Raising a lower bound with batches of operators: 6 electrons in 5 orbitals of 2-azetidinone with its C2–C3 bond stretched to 1.90 Å

2-azetidinone (C₃H₅NO, SMILES O=C1CCN1, with its heavy atoms numbered from the left), with its C2–C3 bond stretched from 1.53 to 1.90 Å. Its heavy atoms lie in the xy plane. Bond lengths in Å: O–C2 1.18; C2–N 1.33. We keep 6 electrons in 5 localized RHF/6-31G orbitals, and freeze the other 32. Filled in the mean field: 1 = πz(O–C2), 2 = p(O), 3 = σ(C2–C3). Empty: 4 = σ*(C2–C3), 5 = πz*(O–C2–N).

Let a_p and b_p remove an up and a down electron from orbital p, and E_pq = a_p†a_q + b_p†b_q. Then H = Σ h_pq E_pq + ½ Σ (pq|rs) (E_pq E_rs − δ_qr E_ps) is defined by these rounded integrals, with h_pq = h_qp and (pq|rs) = (qp|rs) = (rs|pq). Any others are set to zero. That can drop small repulsion integrals, apart from their mean field, which we add to h. With that and the rounding, this H is only a model of the active space. Energies are in millihartree.
h11 = −2914, h22 = −2922, h33 = −2289, h44 = −1885, h55 = −2220, h15 = −246, h23 = 180, h24 = −178, h34 = −331
(11|11) = 620, (11|22) = 593, (11|33) = 307, (11|44) = 343, (11|55) = 489, (22|22) = 700, (22|33) = 288, (22|44) = 335, (22|55) = 446, (33|33) = 564, (33|44) = 526, (33|55) = 392, (44|44) = 533, (44|55) = 412, (55|55) = 533
(12|12) = 28, (13|13) = 8, (14|14) = 8, (15|15) = 133, (23|23) = 11, (24|24) = 49, (25|25) = 11, (34|34) = 152, (35|35) = 25, (45|45) = 23
(11|15) = 114, (11|23) = −28, (11|24) = 75, (11|34) = 86, (22|15) = 136, (22|23) = −26, (22|24) = 112, (22|34) = 69, (33|15) = −70, (33|23) = −3, (33|24) = −58, (33|34) = 25, (44|15) = −53, (44|23) = −5, (44|24) = −45, (44|34) = 23, (55|15) = −24, (55|23) = −30, (55|24) = 14, (55|34) = 119
(12|13) = −2, (12|14) = 5, (12|25) = 14, (12|35) = 3, (12|45) = 8, (13|14) = 6, (13|25) = 2, (13|35) = −13, (13|45) = −12, (14|25) = 6, (14|35) = −11, (14|45) = −10, (15|23) = 5, (15|24) = 60, (15|34) = −30, (23|24) = −2, (23|34) = −36, (24|34) = 9, (25|35) = −2, (35|45) = 23

E₀ is the lowest energy of this finite-basis H for 6 electrons with total spin 0. ⟨H⟩ is linear in the moments γ_pq = ⟨E_pq⟩ and Γ(pq|rs) = ⟨E_pq E_rs⟩ − δ_qr γ_ps, the spin-free one- and two-electron reduced density matrices (RDMs). As H is real, we can take the state to be real, with γ_pq = γ_qp and Γ(pq|rs) = Γ(rs|pq) = Γ(qp|sr). Minimizing ⟨H⟩ over all values of the moments that meet a chosen set of necessary conditions is a semidefinite program, and gives a lower bound (the variational 2-RDM method, or bootstrap).

Our operators are the excitations E_pq, the triplet excitations M_pq = √6 b_p†a_q, the singlet pairs S_pq = b_q a_p + b_p a_q, the triplet pairs T_pq = √6 a_q a_p, the hole pairs S† and T†, and c_p = √2 a_p and c†. The square roots only clear fractions. Averaging a state over all directions of its spin leaves γ and Γ unchanged, so we always do so, for trial states too. Then γ and Γ determine the averages of our operators' products.

The N-representability conditions that we impose are:
- Sum rules, two for the number of electrons and one for the total spin: Σ γ_pp = 6, Σ_r Γ(pq|rr) = 5γ_pq and Σ_r Γ(pr|rq) = −γ_pq.
- Box bounds: 0 ≤ γ_pp ≤ 2, 0 ≤ Γ(pp|qq) ≤ 4, and any other γ is within ±1 and Γ within ±2.
- ⟨A†A⟩ ≥ 0 for each single operator A above.
- The square O†O has ⟨O†O⟩ ≥ 0 for every real combination O of the operators in a chosen basis, so that their moment matrix ⟨A†B⟩ is positive semidefinite. It has a block for each type of operator, and the constant 1 counts as type E. Complete blocks give the P (S, T), Q (S†, T†) and G (E, M) conditions.

This H is small enough to diagonalize, so we do that first. To make a trial state, we take the main kets of the exact lowest state, and optimize and round their amplitudes. This trial state, which we don't normalize, gives an upper bound. In its kets, pq creates the singlet pair a_p†b_q† + a_q†b_p†, and pp creates a_p†b_p†.
ψ = 500|11 22 33⟩ − 73|11 22 44⟩ − 63|22 33 55⟩ − 21|15 24 33⟩ − 16|11 33 44⟩ − 16|15 22 33⟩ + 14|11 23 44⟩ − 10|13 22 45⟩ + 10|22 44 55⟩ − 9|24 33 55⟩ − 8|11 22 55⟩ − 7|11 24 33⟩ − 5|15 33 44⟩ + 4|15 22 44⟩ + 2|15 22 34⟩ + 2|15 23 44⟩
Its energy is U ≈ −9760.987, and its correlation energy, counted from its first ket, is 53. The orbitals hold 1.96, 1.99, 1.95, 0.06 and 0.04 electrons. By the gap we mean U minus the lower bound, and by a gain or loss a rise or fall of the lower bound. We also solve with complete blocks beforehand, and use that bound and E₀ to judge our progress and decide when to stop.

We start with these operators in the basis:
Complete blocks: S, S†, T, T†
The bound is then −9808.6.

For a large molecule, one solve for each operator is too slow, so here we add batches of up to 6. A candidate is an operator or small group that would give its block a negative eigenvalue at the minimizer, and its square is that of the lowest eigenvector. In each round we shortlist up to 80 candidates, by cheap estimates that use ψ. Choices are made before rounding, and ties or very near ties are broken arbitrarily. Gains, losses and computed bounds follow from the rounded gaps, so a very small gain or loss shows as zero. Moments, matrix entries, weights and other diagnostics are each rounded from unrounded values, so they can disagree in the last digits, or show as zero when small. Numbers are computed in floating point unless they are called proved. Proved bounds are rounded outwards, and the windows between them come from the printed numbers, as do percentages. By the minimizer we mean the optimal moments, taken near their analytic centre if they aren't unique.

If a square averages to −v at the minimizer, forcing it up to zero should raise the bound by about kv²/2, where k is its stiffness. A new operator often gains more than that, since it allows other squares too. One extra solve gives the stiffness of every square: 1/k = gᵀ(∇²Φ)⁻¹g, where g is the gradient of that average with respect to the independent moments, and Φ = −μ Σ log det is the interior-point solver's barrier, summed over the blocks and scalar inequalities, at the central path's point with μ = gap/200.

Candidates can overlap, if they push the minimizer the same way. With C_ij = g_iᵀ(∇²Φ)⁻¹g_j, the overlap of two is C_ij/√(C_ii C_jj), and a batch's joint estimate is the maximum of w·v − wᵀCw/2 over weights w ≥ 0. We fill batches in several ways: by violation per operator, by estimate per operator, by whatever adds most to the joint estimate per operator, and by estimate within each of the two most promising blocks, if that gives a full batch that is new. To offset the factors √6, we divide the violations in blocks M, T and T† by 3 before comparing them. We then solve again for each batch and keep the best. The gains of single candidates and pairs are shown only for comparison, and the pairs are mostly those with the lowest and highest overlaps.

The dual solution is a certificate: it writes ⟨H⟩ as the bound plus nonnegative terms, such as weighted squares. A term's slack is its value in ψ, so the slacks add up to the gap and show where the bound, or ψ, falls short. In a tight certificate, an operator's square can therefore have a large weight only if the operator nearly annihilates ψ. A certificate's split into squares isn't unique, so squares that we quote in different places can come from different splits.

Round 1. The gap is 47.6.
Slack in each block or other part of the certificate, leaving out any that rounds to zero: single operators 0.5, S 6.2, S† 19.8, T† 21.1.
Terms with most slack, taking at most one from each block: the square of T12† − 0.42 T13† − 0.32 T35† + 0.32 T25† + … with weight 107 has 16; the square of S14† − 0.34 S12† + 0.33 S13† − 0.16 S45† + … with weight 91 has 6.
The off-diagonal moments that lower the minimizer's energy most, relative to ψ, are Γ(15|24) = −0.47 (−0.16 in ψ; coefficient 120 in ⟨H⟩, counting every term with this moment), Γ(11|24) = −0.28 (−0.04 in ψ; coefficient 150 in ⟨H⟩) and Γ(15|22) = −0.22 (−0.10 in ψ; coefficient 272 in ⟨H⟩).
The candidates in any of the batches:
add | lowest eigenvector of the enlarged matrix | eigenvalue −v | eigenvector's square in ψ | k | kv²/2 | gain
E15, E34, E43, E51 | 0.7 E34 − 0.6 E15 − 0.3 E51 + 0.3 E43 | −0.31 | 0.11 | 190 | 9.1 | 8.3
E15, E42, E43 | 0.9 E15 − 0.3 E43 + 0.2 E42 | −0.17 | 0.17 | 520 | 7.5 | 7.8
E24, E34, E51 | 0.7 E34 − 0.6 E24 − 0.3 E51 | −0.18 | 0.15 | 670 | 11 | 12.7
M23, M33 | M33 + 0.3 M23 | −0.012 | 0.011 | 1000 | 0.1 | 0.5
M24, M34, M43, M44 | 0.7 M34 + 0.5 M24 + 0.4 M44 − 0.1 M43 | −0.060 | 0.011 | 780 | 1.4 | 3.7
M33, M55 | 0.9 M33 − 0.3 M55 | −0.0047 | 0.012 | 590 | <0.1 | 0.1
M45, M54 | 0.7 M54 + 0.7 M45 | −0.012 | 0.12 | 150 | <0.1 | 0.0
Some pairs of them:
one | other | overlap | gain from both
E15, E34, E43, E51 | M45, M54 | 0.16 | 8.3
E15, E42, E43 | E24, E34, E51 | 0.86 | 31.5
E24, E34, E51 | M45, M54 | 0.34 | 12.7
M24, M34, M43, M44 | M45, M54 | −0.24 | 3.9
The batches:
filled by | candidates | sum of estimates | joint estimate | gain
most violated | E15, E34, E43, E51; M45, M54 | 9.1 | 8.7 | 8.3
highest estimates | E24, E34, E51; E15, E42, E43 | 18.5 | 10 | 31.5
best joint estimate | E24, E34, E51; M33, M55 | 11 | 11 | 13.0
block M only | M24, M34, M43, M44; M23, M33 | 1.5 | 1.4 | 4.0
We keep E15, E24, E34, E42, E43 and E51. To see why E15 and E51 go together, note that E15|22 33 55⟩ = E51|11 22 33⟩. These kets have amplitudes −63 and 500 in ψ, so they cancel in E15 + 0.13 E51. Its square averages to 0.021 in ψ, against 0.052 for E15 alone. The new certificate has E51 in the square of E15 + 0.72 E24 − 0.41 E34 + 0.28 E51 + …, with weight 116, and its cross terms with E51 supply −26 of the coefficient −60 of Γ(15|34) in ⟨H⟩.

Round 2. The gap is 16.11.
Slack by part: single operators 0.1, E 5.0, S 2.7, S† 6.4, T† 1.9.
Terms with most slack: the square of E15 + 0.74 E24 + 0.27 E51 + 0.18 E42 + … with weight 116 has 4.9; the square of S15† + 0.37 S11† − 0.29 S33† − 0.22 S34† + … with weight 81 has 2.8.
The candidates in any of the batches:
add | eigenvector | −v | in ψ | k | kv²/2 | gain
1 | 0.8 E15 + 0.6 E24 + 0.2 E51 + 0.2 + … | −0.070 | 0.064 | 1700 | 4.2 | 6.58
E11 | 0.8 E15 + 0.6 E24 + 0.2 E51 + 0.1 E11 + … | −0.085 | 0.077 | 1100 | 4.0 | 7.16
E22 | 0.8 E15 + 0.6 E24 + 0.2 E51 + 0.1 E22 + … | −0.081 | 0.076 | 1100 | 3.6 | 7.02
E23 | 0.8 E15 + 0.5 E24 − 0.3 E23 + 0.2 E51 + … | −0.0022 | 0.025 | 12000 | 0.03 | 0.09
E33 | 0.8 E15 + 0.6 E24 + 0.2 E51 + 0.1 E33 + … | −0.069 | 0.070 | 1300 | 3.1 | 5.88
E55 | 0.6 E15 − 0.6 E34 + 0.5 E24 − 0.2 E55 + … | −0.0085 | 0.012 | 5400 | 0.20 | 0.96
M15, M34, M43, M51 | 0.7 M15 − 0.7 M34 − 0.2 M51 + 0.1 M43 | −0.16 | 0.037 | 170 | 2.2 | 1.63
M33, M55 | 0.9 M33 − 0.5 M55 | −0.023 | 0.015 | 740 | 0.20 | 0.40
Some pairs of them:
one | other | overlap | gain from both
1 | E22 | 0.99 | 8.59
E11 | E22 | 0.99 | 7.24
E22 | E23 | −0.25 | 7.08
E22 | E55 | 0.05 | 7.73
The batches:
filled by | candidates | sum of estimates | joint estimate | gain
most violated | E11; E22; 1; E33; E55; E23 | 15.13 | 4.6 | 10.65
highest estimates | 1; E11; E22; E33; E55; E23 | 15.13 | 4.6 | 10.65
best joint estimate | 1; M15, M34, M43, M51; E23 | 6.43 | 6.8 | 7.71
block M only | M15, M34, M43, M51; M33, M55 | 2.40 | 2.3 | 2.06
We keep the constant, E11, E22, E23, E33 and E55.

Round 3. The gap is 5.46.
Off the diagonal, the energy is lowered most by Γ(15|15) = −0.274 (−0.244 in ψ; coefficient 133 in ⟨H⟩), Γ(15|22) = −0.119 (−0.105 in ψ; coefficient 272 in ⟨H⟩), Γ(14|35) = 0.21 (0.03 in ψ; coefficient −22 in ⟨H⟩) and Γ(11|15) = −0.070 (−0.060 in ψ; coefficient 228 in ⟨H⟩).
The candidates in any of the batches:
add | eigenvector | −v | in ψ | k | kv²/2 | gain
E14, E53 | E14 − 0.1 E53 | −0.020 | 0.022 | 2800 | 0.56 | 0.59
E35, E41 | E35 − 0.1 E41 | −0.024 | 0.018 | 3600 | 1.0 | 0.92
M11, M33 | 0.8 M33 + 0.6 M11 | −0.027 | 0.012 | 2700 | 1.0 | 1.14
M15, M34, M43, M51 | 0.7 M15 − 0.7 M34 + 0.2 M43 − 0.2 M51 | −0.14 | 0.032 | 160 | 1.6 | 1.20
M33, M55 | 0.8 M33 − 0.6 M55 | −0.033 | 0.018 | 1600 | 0.87 | 0.93
Some pairs of them:
one | other | overlap | gain from both
E14, E53 | E35, E41 | 0.80 | 1.32
E14, E53 | M33, M55 | 0.17 | 1.12
E35, E41 | M15, M34, M43, M51 | 0.81 | 1.41
The batches:
filled by | candidates | sum of estimates | joint estimate | gain
most violated | E35, E41; M15, M34, M43, M51 | 2.6 | 1.5 | 1.41
highest estimates | E35, E41; M11, M33; E14, E53 | 2.56 | 1.1 | 1.39
best joint estimate | E35, E41; M33, M55; E14, E53 | 2.43 | 1.3 | 1.42
block M only | M11, M33; M15, M34, M43, M51 | 2.6 | 1.6 | 1.52
We keep M11, M15, M33, M34, M43 and M51. Note that M15|22 33 55⟩ = −M51|11 22 33⟩. These kets have amplitudes −63 and 500 in ψ, so they cancel in M15 − 0.13 M51. Its square averages to 0.0071 in ψ, against 0.10 for M15 alone. The new certificate has M51 in the square of M15 − 0.28 M11 − 0.27 M34 − 0.13 M51 + …, with weight 15.

Round 4. The gap is 3.94.
Slack by part: E 0.37, M 0.66, S 0.89, S† 1.21, T† 0.81.
Off the diagonal, the energy is lowered most by Γ(15|15) = −0.258 (−0.244 in ψ; coefficient 133 in ⟨H⟩), Γ(14|35) = 0.09 (0.03 in ψ; coefficient −22 in ⟨H⟩) and Γ(15|22) = −0.109 (−0.105 in ψ; coefficient 272 in ⟨H⟩).
The candidates in any of the batches:
add | eigenvector | −v | in ψ | k | kv²/2 | gain
E14, E25, E35, E53 | 0.6 E35 − 0.6 E25 − 0.5 E14 + 0.06 E53 | −0.013 | 0.0057 | 8700 | 0.74 | 0.49
M22 | 0.8 M33 − 0.4 M34 + 0.3 M22 + 0.3 M11 + … | −0.0040 | 0.0055 | 12000 | 0.10 | 0.19
M23 | 0.8 M15 − 0.5 M11 + 0.3 M23 − 0.3 M33 + … | −0.0036 | 0.0046 | 11000 | 0.07 | 0.12
M32 | 0.9 M33 + 0.3 M11 − 0.2 M15 + 0.1 M32 + … | −0.0027 | 0.0044 | 24000 | 0.09 | 0.15
M42 | M34 + 0.3 M15 − 0.1 M43 − 0.03 M42 + … | −0.0065 | 0.0041 | 7200 | 0.15 | 0.21
M44 | M34 + 0.2 M44 − 0.1 M43 − 0.1 M33 + … | −0.0015 | 0.0070 | 7300 | 0.01 | 0.01
M55 | 0.7 M33 − 0.6 M55 − 0.2 M15 + 0.1 M34 + … | −0.010 | 0.012 | 1200 | 0.06 | 0.20
Some pairs of them:
one | other | overlap | gain from both
E14, E25, E35, E53 | M44 | −0.12 | 0.51
M22 | M55 | 0.62 | 0.26
M32 | M42 | 0.27 | 0.31
M42 | M44 | 0.67 | 0.31
The batches:
filled by | candidates | sum of estimates | joint estimate | gain
most violated | M55; E14, E25, E35, E53; M42 | 0.95 | 0.93 | 0.70
highest estimates | E14, E25, E35, E53; M42; M22 | 0.99 | 0.89 | 0.67
best joint estimate | E14, E25, E35, E53; M42; M32 | 0.98 | 0.95 | 0.70
block M only | M42; M22; M32; M23; M55; M44 | 0.48 | 0.29 | 0.67
We keep E14, E25, E35, E53, M42 and M55. The new certificate has E53 in the square of E35 − 0.54 E25 − 0.33 E14 + 0.06 E53, with weight 37, and its cross terms with E53 supply 4.7 of the coefficient 25 of Γ(35|35) in ⟨H⟩.

Round 5. The gap is 3.24.
The candidates in any of the batches:
add | eigenvector | −v | in ψ | k | kv²/2 | gain
E13, E31, E45, E54 | 0.5 E45 + 0.5 E13 − 0.4 E31 − 0.4 E54 + … | −0.010 | 0.017 | 2300 | 0.12 | 0.18
E41 | 0.8 E35 − 0.6 E14 + 0.06 E53 − 0.04 E41 | −0.0029 | 0.0064 | 11000 | 0.05 | 0.10
E52 | 0.7 E25 − 0.5 E35 − 0.5 E14 + 0.025 E52 + … | −0.00079 | 0.0021 | 4200 | <0.01 | 0.01
M24 | 0.6 M15 + 0.6 M24 + 0.5 M34 − 0.1 M11 + … | −0.012 | 0.0035 | 4200 | 0.30 | 0.43
Some pairs of them:
one | other | overlap | gain from both
E13, E31, E45, E54 | E52 | 0.08 | 0.18
E41 | E52 | 0.50 | 0.11
E52 | M24 | −0.27 | 0.43
The batches:
filled by | candidates | sum of estimates | joint estimate | gain
most violated | M24; E41; E13, E31, E45, E54 | 0.47 | 0.53 | 0.68
highest estimates | M24; E41; E13, E31, E45, E54 | 0.47 | 0.53 | 0.68
best joint estimate | M24; E41; E13, E31, E45, E54 | 0.47 | 0.53 | 0.68
block E only | E41; E13, E31, E45, E54; E52 | 0.17 | 0.16 | 0.26
We keep E13, E31, E41, E45, E54 and M24.

With 30 operators added, the bound is −9763.547 and the gap is 2.560. We stop here, because little is left to gain in this way.

To judge what completing one block would gain, we can add up kv²/2 over the negative eigenvectors that it would have at the last minimizer:
block | lowest eigenvalue | Σ kv²/2 | gain
E | −0.0051 | 0.15 | 0.196
M | −0.0072 | 0.17 | 0.318
Completing every block, which gives all of P, Q and G, would leave a gap of 2.086. Adding the T1 and T2 conditions as well, ⟨O†O + OO†⟩ ≥ 0 for every cubic O, would leave 0.275.

The sum-of-squares certificate for the conditions that we chose, rounded to rational numbers and verified in exact arithmetic, proves E₀ ≥ −9763.547. These are some of its main squares:
weight | operator | slack
222 | E15 + 0.54 E11 + 0.53 E24 − 1.84 + … | 0.25
70 | E34 + 0.49 E55 + 0.4 E11 − 1.24 + … | 0.06
66 | M34 + 0.32 M24 − 0.32 M55 − 0.16 M43 + … | 0.23
65 | S33† + 0.15 S44† − 0.09 S24† + 0.06 S11† + … | 0.11
39 | S44 − 0.52 S34 + 0.18 S55 − 0.17 S24 + … | 0.10
36 | M15 + 0.58 M24 + 0.38 M55 + 0.13 M33 + … | 0.12
Since E15 puts an electron into the nearly full πz(O–C2), it nearly annihilates ψ, and its square averages to only 0.052 there.
The sum E11 + E55 counts the electrons in πz(O–C2) and πz*(O–C2–N) together, and that number fluctuates much less than its parts: its variance is 0.0010 in ψ, against 0.074 for E55 alone.
Note that M34|11 22 44⟩ = −M43|11 22 33⟩. These kets have amplitudes −73 and 500 in ψ, so they cancel in M34 − 0.15 M43. Its square averages to 0.0077 in ψ, against 0.13 for M34 alone.

With the trial state, we have proved −9763.547 ≤ E₀ ≤ −9760.987, a window of 2.560, or 4.8% of ψ's correlation energy. Our earlier diagonalization gave E₀ ≈ −9761.251, so the lower bound is off by 2.296 and the upper by 0.264.